A lower bound worked in full for HGeAs, (4e, 4o)

The model geometry is linear, with these bond lengths in Å: Ge–As 2.09; Ge–H 1.53. H is the Coulomb Hamiltonian of 4 electrons in the 4 natural orbitals of a ¹A₁ CASSCF/cc-pVDZ solution, with 31 inner orbitals (17 a₁, 2 a₂, 6 b₁, 6 b₂) kept full.

Orbitals (C2v labels; main atomic weights):
1 (b₁), 2 (b₂): π(Ge–As); As 4p 57%, Ge 4p 42%
3 (b₁), 4 (b₂): π*(Ge–As); Ge 4p 57%, As 4p 42%

With E_pq = Σ_σ a†_pσ a_qσ, and leaving out the constant energy of the nuclei and inner orbitals, H = Σ h_pq E_pq + ½ Σ (pq|rs)(E_pq E_rs − δ_qr E_ps). The integrals below, rounded to whole millihartrees (mEh), define this finite model, whose lower bounds say nothing about the continuum. Those not related to them by permutation symmetry are zero.
h₁₁ = −1177, h₂₂ = −1177, h₃₃ = −984, h₄₄ = −984, h₁₃ = −58, h₂₄ = 58
(11|11) = 315, (22|22) = 315, (33|33) = 307, (44|44) = 307, (11|22) = 286, (11|33) = 301, (11|44) = 276, (22|33) = 276, (22|44) = 301, (33|44) = 279
(12|12) = 14, (13|13) = 84, (14|14) = 10, (23|23) = 10, (24|24) = 84, (34|34) = 14
(11|13) = 21, (11|24) = −18, (12|14) = −2, (12|23) = 2, (12|34) = −12, (13|22) = 18, (13|24) = −65, (13|33) = 4, (13|44) = 4, (14|23) = −10, (22|24) = −21, (24|33) = −4, (24|44) = −4

Enclose its lowest singlet energy E by a trial state and a certificate short enough to check.

Energy bounds are rounded outwards (lower ones down, upper ones up), and floors on eigenvalues and the certificate's constant are rounded down. Gaps come from the printed energies.

The determinant Φ with occupations |2200⟩ has E₀ = 2h₁₁ + 2h₂₂ + (11|11) + (22|22) + 4(11|22) − 2(12|12) = −2962. These orthogonal functions have its spin:
E₃₁E₄₂Φ, with squared norm 4 and coupling to Φ 4(13|24) − 2(14|23) = −240
E₃₁²Φ/2, with coupling to Φ (13|13) = 84, lies −2h₁₁ + 2h₃₃ − (11|11) + (33|33) − 4(11|22) + 4(22|33) + 2(12|12) − 2(23|23) = 346 above it
E₄₂²Φ/2, with coupling to Φ (24|24) = 84
E₃₁²E₄₂²Φ/4, with coupling to Φ 0
On Φ and these, H − E₀ has the lower triangle [0; −240, 2012; 84, −236, 346; 84, −236, 0, 346; 0, −240, 84, 84, 728]. The coefficients 1, 0.08, −0.18, −0.18, 0.06 give E ≤ −2962 − 53.3008/1.094 ≤ −3010.72. Full CI, which is numerically exact, gives E ≤ −3013.589, so the correlation energy E₀ − E is 51.589 mEh.

On 4 electrons, H is a sum over pairs of K = (h + h′)/3 + v, where h and h′ act on the pair's two electrons and v is their repulsion. A singlet has on average 3 singlet and 3 triplet pairs. Each costs at least K's lowest eigenvalue for its spin (the D condition). The normalized pair 11 has 2×(−1177)/3 + 315 = −469.7, and 12 has (−1177 − 1177)/3 + 286 ± 14. Here are K's blocks, as rounded lower triangles, each with a floor on its eigenvalues that was proved by exact elimination.
Singlet 11, 13, 22, 24, 33, 44: [−469.7; 2.4, −335.3; 14.0, 2.8, −469.7; −2.8, −22.0, −2.4, −335.3; 84.0, −21.7, 10.0, 0, −349.0; 10.0, 0, 84.0, 21.7, 14.0, −349.0] ≥ −519.4
Singlet 12, 14, 23, 34: [−484.7; −0.7, −434.3; 0.7, −77.0, −434.3; −75.0, −15.3, 15.3, −363.0] ≥ −521.1
Triplet 12, 14, 23, 34: [−512.7; 3.3, −454.3; 3.3, 53.0, −454.3; −55.0, −15.3, −15.3, −391.0] ≥ −534.0
Triplet 13, 24: [−503.3; −2.0, −503.3] ≥ −505.4
So E ≥ −3×521.1 − 3×534.0 = −3165.3, a gap of 294% of the correlation energy.

Holes give the Q condition. The full shell has the Fock elements F₁₁ = −1177 + 315 + 2×286 − 14 + 2×301 − 84 + 2×276 − 10 = 756, F₂₂ = −1177 + 315 + 2×286 − 14 + 2×276 − 10 + 2×301 − 84 = 756, F₃₃ = −984 + 307 + 2×301 − 84 + 2×276 − 10 + 2×279 − 14 = 927, F₄₄ = −984 + 307 + 2×276 − 10 + 2×301 − 84 + 2×279 − 14 = 927, F₁₃ = 9 and F₂₄ = −9, and the energy tr(h + F) = −956. Its 4 holes have −F for h and the same repulsion, and form 3 singlet and 3 triplet pairs.
Singlet 11, 13, 22, 24, 33, 44: [−189.0; 25.5, −176.0; 14.0, 2.8, −189.0; −2.8, −22.0, −25.5, −176.0; 84.0, 1.4, 10.0, 0, −311.0; 10.0, 0, 84.0, −1.4, 14.0, −311.0] ≥ −360.4
Singlet 12, 14, 23, 34: [−204.0; −17.0, −275.0; 17.0, −77.0, −275.0; −75.0, 1.0, −1.0, −325.0] ≥ −361.4
Triplet 12, 14, 23, 34: [−232.0; −13.0, −295.0; −13.0, 53.0, −295.0; −55.0, 1.0, 1.0, −353.0] ≥ −374.5
Triplet 13, 24: [−344.0; −2.0, −344.0] ≥ −346.0
So E ≥ −956 − 3×361.4 − 3×374.5 = −3163.7, a gap of 291%.

Subtracting squares first does better. Let γ_pq = ⟨E_pq⟩ and Γ_pq,rs = Σ_στ ⟨a†_pσ a†_qτ a_sτ a_rσ⟩ = Γ_qp,sr = Γ_rs,pq in a real state, so that ⟨H⟩ = Σ h_pq γ_pq + ½ Σ (pr|qs) Γ_pq,rs. ‖B‖² is ⟨B†B⟩ summed over any spin components, and P†_pq = a†_p↑a†_q↓ + a†_q↑a†_p↓ (one term if p = q).
s₁ = ‖E₂₄ − 0.56E₁₃ + 0.31E₄₂ − 0.28E₃₁‖² = 0.0784γ₁₁ + 0.0961γ₂₂ + 0.3136γ₃₃ + γ₄₄ + 0.392Γ₁₃,₃₁ + 1.0961Γ₂₄,₄₂ + 0.3136Γ₁₁,₃₃ − 0.9072Γ₁₂,₃₄ − 1.2936Γ₁₄,₃₂ + 0.62Γ₂₂,₄₄
s₂ = ‖P†₂₂ + 0.64P†₁₁ + 0.27P†₄₄ + 0.19P†₃₃‖² = 1.5186 − 0.4096γ₁₁ − γ₂₂ − 0.0361γ₃₃ − 0.0729γ₄₄ + 0.2048Γ₁₁,₁₁ + 0.5Γ₂₂,₂₂ + 0.01805Γ₃₃,₃₃ + 0.03645Γ₄₄,₄₄ + 0.64Γ₁₁,₂₂ + 0.1216Γ₁₁,₃₃ + 0.1728Γ₁₁,₄₄ + 0.19Γ₂₂,₃₃ + 0.27Γ₂₂,₄₄ + 0.0513Γ₃₃,₄₄
s₃ = ‖E₁₃ − 0.26E₄₄ + 0.23E₃₁ − 0.15E₄₂‖² = 0.0529γ₁₁ + 0.0225γ₂₂ + γ₃₃ + 0.0676γ₄₄ + 0.078γ₂₄ + 1.0529Γ₁₃,₃₁ + 0.0225Γ₂₄,₄₂ + 0.0676Γ₄₄,₄₄ + 0.46Γ₁₁,₃₃ − 0.3Γ₁₂,₃₄ − 0.069Γ₁₄,₃₂ − 0.6396Γ₁₄,₃₄ + 0.078Γ₂₄,₄₄
s₄ = ‖P†₁₁ − P†₂₂ + 0.87P†₂₄ + 0.72P†₁₃‖² = 4.5506 − 1.5184γ₁₁ − 1.7569γ₂₂ − 0.5184γ₃₃ − 0.7569γ₄₄ − 1.44γ₁₃ + 1.74γ₂₄ + 0.5Γ₁₁,₁₁ + 0.5184Γ₁₃,₁₃ + 0.5184Γ₁₃,₃₁ + 0.5Γ₂₂,₂₂ + 0.7569Γ₂₄,₂₄ + 0.7569Γ₂₄,₄₂ + 1.44Γ₁₁,₁₃ − Γ₁₁,₂₂ + 1.74Γ₁₁,₂₄ − 1.44Γ₁₃,₂₂ + 1.2528Γ₁₃,₂₄ + 1.2528Γ₁₃,₄₂ − 1.74Γ₂₂,₂₄
s₅ = ‖P†₁₃ − 0.95P†₂₄ + 0.79P†₁₁ + 0.68P†₂₂‖² = 4.8915 − 1.6241γ₁₁ − 1.3649γ₂₂ − γ₃₃ − 0.9025γ₄₄ − 1.58γ₁₃ + 1.292γ₂₄ + 0.31205Γ₁₁,₁₁ + Γ₁₃,₁₃ + Γ₁₃,₃₁ + 0.2312Γ₂₂,₂₂ + 0.9025Γ₂₄,₂₄ + 0.9025Γ₂₄,₄₂ + 1.58Γ₁₁,₁₃ + 0.5372Γ₁₁,₂₂ − 1.501Γ₁₁,₂₄ + 1.36Γ₁₃,₂₂ − 1.9Γ₁₃,₂₄ − 1.9Γ₁₃,₄₂ − 1.292Γ₂₂,₂₄
s₆ = ‖P†₁₂ − 0.24P†₃₄ + 0.18P†₂₃‖² = 2.18 − γ₁₁ − 1.0324γ₂₂ − 0.09γ₃₃ − 0.0576γ₄₄ − 0.36γ₁₃ + 0.0864γ₂₄ + Γ₁₂,₁₂ + Γ₁₂,₂₁ + 0.0324Γ₂₃,₂₃ + 0.0324Γ₂₃,₃₂ + 0.0576Γ₃₄,₃₄ + 0.0576Γ₃₄,₄₃ + 0.36Γ₁₂,₂₃ + 0.36Γ₁₂,₃₂ − 0.48Γ₁₂,₃₄ − 0.48Γ₁₂,₄₃ − 0.0864Γ₂₃,₃₄ − 0.0864Γ₂₃,₄₃
s₇ = ‖P†₁₁ − 0.65P†₂₂ + 0.21P†₃₃ − 0.1P†₄₄‖² = 1.4766 − γ₁₁ − 0.4225γ₂₂ − 0.0441γ₃₃ − 0.01γ₄₄ + 0.5Γ₁₁,₁₁ + 0.21125Γ₂₂,₂₂ + 0.02205Γ₃₃,₃₃ + 0.005Γ₄₄,₄₄ − 0.65Γ₁₁,₂₂ + 0.21Γ₁₁,₃₃ − 0.1Γ₁₁,₄₄ − 0.1365Γ₂₂,₃₃ + 0.065Γ₂₂,₄₄ − 0.021Γ₃₃,₄₄
s₈ = ‖E₂₃ − 0.98E₁₄‖² = γ₃₃ + 0.9604γ₄₄ + 0.9604Γ₁₄,₄₁ + Γ₂₃,₃₂ − 1.96Γ₁₃,₄₂
s₉ = ‖P†₂₃ − 0.16P†₁₂ + 0.11P†₃₄‖² = 2.0754 − 0.0256γ₁₁ − 1.0256γ₂₂ − 1.0121γ₃₃ − 0.0121γ₄₄ + 0.32γ₁₃ − 0.22γ₂₄ + 0.0256Γ₁₂,₁₂ + 0.0256Γ₁₂,₂₁ + Γ₂₃,₂₃ + Γ₂₃,₃₂ + 0.0121Γ₃₄,₃₄ + 0.0121Γ₃₄,₄₃ − 0.32Γ₁₂,₂₃ − 0.32Γ₁₂,₃₂ − 0.0352Γ₁₂,₃₄ − 0.0352Γ₁₂,₄₃ + 0.22Γ₂₃,₃₄ + 0.22Γ₂₃,₄₃

In ⟨H⟩ − 99.2s₁ − 42s₂ − 66s₃ − 3s₄ − 7s₅ − 18.7s₆ − 23s₇ − 12.8s₈ − 3.5s₉, these coefficients change:
constant: −1.5186×42 − 4.5506×3 − 4.8915×7 − 2.18×18.7 − 1.4766×23 − 2.0754×3.5 ≥ −193.67
γ₁₁: −1177 − 0.0784×99.2 + 0.4096×42 − 0.0529×66 + 1.5184×3 + 1.6241×7 + 18.7 + 23 + 0.0256×3.5 ≈ −1113.35
γ₂₂: −1177 − 0.0961×99.2 + 42 − 0.0225×66 + 1.7569×3 + 1.3649×7 + 1.0324×18.7 + 0.4225×23 + 1.0256×3.5 ≈ −1098.58
γ₃₃: −984 − 0.3136×99.2 + 0.0361×42 − 66 + 0.5184×3 + 7 + 0.09×18.7 + 0.0441×23 − 12.8 + 1.0121×3.5 ≈ −1077.6
γ₄₄: −984 − 99.2 + 0.0729×42 − 0.0676×66 + 0.7569×3 + 0.9025×7 + 0.0576×18.7 + 0.01×23 − 0.9604×12.8 + 0.0121×3.5 ≈ −1086.96
γ₁₃: −116 + 1.44×3 + 1.58×7 + 0.36×18.7 − 0.32×3.5 ≈ −95.01
γ₂₄: 116 − 0.078×66 − 1.74×3 − 1.292×7 − 0.0864×18.7 + 0.22×3.5 ≈ 95.74
Γ₁₁,₁₁: 157.5 − 0.2048×42 − 0.5×3 − 0.31205×7 − 0.5×23 ≈ 133.71
Γ₁₂,₁₂: 286 − 18.7 − 0.0256×3.5 ≈ 267.21
Γ₁₂,₂₁: 14 − 18.7 − 0.0256×3.5 ≈ −4.79
Γ₁₃,₁₃: 301 − 0.5184×3 − 7 ≈ 292.44
Γ₁₃,₃₁: 84 − 0.392×99.2 − 1.0529×66 − 0.5184×3 − 7 ≈ −32.93
Γ₁₄,₄₁: 10 − 0.9604×12.8 ≈ −2.29
Γ₂₂,₂₂: 157.5 − 0.5×42 − 0.5×3 − 0.2312×7 − 0.21125×23 ≈ 128.52
Γ₂₃,₂₃: 276 − 0.0324×18.7 − 3.5 ≈ 271.89
Γ₂₃,₃₂: 10 − 0.0324×18.7 − 12.8 − 3.5 ≈ −6.91
Γ₂₄,₂₄: 301 − 0.7569×3 − 0.9025×7 ≈ 292.41
Γ₂₄,₄₂: 84 − 1.0961×99.2 − 0.0225×66 − 0.7569×3 − 0.9025×7 ≈ −34.81
Γ₃₃,₃₃: 153.5 − 0.01805×42 − 0.02205×23 ≈ 152.23
Γ₃₄,₃₄: 279 − 0.0576×18.7 − 0.0121×3.5 ≈ 277.88
Γ₃₄,₄₃: 14 − 0.0576×18.7 − 0.0121×3.5 ≈ 12.88
Γ₄₄,₄₄: 153.5 − 0.03645×42 − 0.0676×66 − 0.005×23 ≈ 147.39
Γ₁₁,₁₃: 42 − 1.44×3 − 1.58×7 = 26.62
Γ₁₁,₂₂: 14 − 0.64×42 + 3 − 0.5372×7 + 0.65×23 ≈ 1.31
Γ₁₁,₂₄: −4 − 1.74×3 + 1.501×7 ≈ 1.29
Γ₁₁,₃₃: 84 − 0.3136×99.2 − 0.1216×42 − 0.46×66 − 0.21×23 ≈ 12.59
Γ₁₁,₄₄: 10 − 0.1728×42 + 0.1×23 ≈ 5.04
Γ₁₂,₂₃: 4 − 0.36×18.7 + 0.32×3.5 ≈ −1.61
Γ₁₂,₃₂: 36 − 0.36×18.7 + 0.32×3.5 ≈ 30.39
Γ₁₂,₃₄: −130 + 0.9072×99.2 + 0.3×66 + 0.48×18.7 + 0.0352×3.5 ≈ −11.11
Γ₁₂,₄₃: −20 + 0.48×18.7 + 0.0352×3.5 ≈ −10.9
Γ₁₃,₂₂: 4 + 1.44×3 − 1.36×7 = −1.2
Γ₁₃,₂₄: −24 − 1.2528×3 + 1.9×7 ≈ −14.46
Γ₁₃,₄₂: −20 − 1.2528×3 + 1.9×7 + 1.96×12.8 ≈ 14.63
Γ₁₄,₃₂: −130 + 1.2936×99.2 + 0.069×66 ≈ 2.88
Γ₁₄,₃₄: 8 + 0.6396×66 ≈ 50.21
Γ₂₂,₂₄: −42 + 1.74×3 + 1.292×7 ≈ −27.74
Γ₂₂,₃₃: 10 − 0.19×42 + 0.1365×23 ≈ 5.16
Γ₂₂,₄₄: 84 − 0.62×99.2 − 0.27×42 − 0.065×23 ≈ 9.66
Γ₂₃,₃₄: 0.0864×18.7 − 0.22×3.5 ≈ 0.85
Γ₂₃,₄₃: −8 + 0.0864×18.7 − 0.22×3.5 ≈ −7.15
Γ₂₄,₄₄: −8 − 0.078×66 ≈ −13.15
Γ₃₃,₄₄: 14 − 0.0513×42 + 0.021×23 ≈ 12.33
Sharing each, unrounded, among its equal moments gives new integrals, and a new K.
Singlet 11, 13, 22, 24, 33, 44: [−474.81; −3.57, −470.80; 1.31, −0.85, −475.34; 0.91, 0.09, 2.95, −470.91; 12.59, −16.74, 5.16, 0, −413.93; 5.04, 0, 9.66, 13.27, 12.33, −429.85] ≥ −477.73
Singlet 12, 14, 23, 34: [−474.89; −4.04, −459.73; −1.45, −10.56, −460.40; −11.00, 9.27, 12.80, −430.76] ≥ −477.69
Triplet 12, 14, 23, 34: [−465.31; −0.04, −455.14; −0.17, −13.44, −446.59; −0.10, 9.27, −11.96, −456.52] ≥ −465.36
Triplet 13, 24: [−404.94; −14.54, −401.29] ≥ −417.78
So E ≥ −193.67 − 3×477.73 − 3×465.36 = −3022.94, a gap of 18%, and with the short trial state −3022.94 ≤ E ≤ −3010.72.

What each square buys, with the weights optimized afresh each time:
square | E ≥ with those up to it | E ≥ with all but it
s₁ | −3063.0 | −3147.5
s₂ | −3055.2 | −3050.6
s₃ | −3042.2 | −3043.3
s₄ | −3039.4 | −3025.8
s₅ | −3036.9 | −3029.4
s₆ | −3035.0 | −3036.8
s₇ | −3024.5 | −3035.0
s₈ | −3023.1 | −3024.3
s₉ | −3022.2 | −3023.1

A semidefinite program over all squares of aa, a†a† and a†a (DQG) certifies −3015.93 (a gap of 4.5%, in 0.04 s). Adding T1 and T2′, the sums of two squares of cubic operators whose three-electron terms cancel, gives −3014.296 (a gap of 1.4%, in 0.09 s).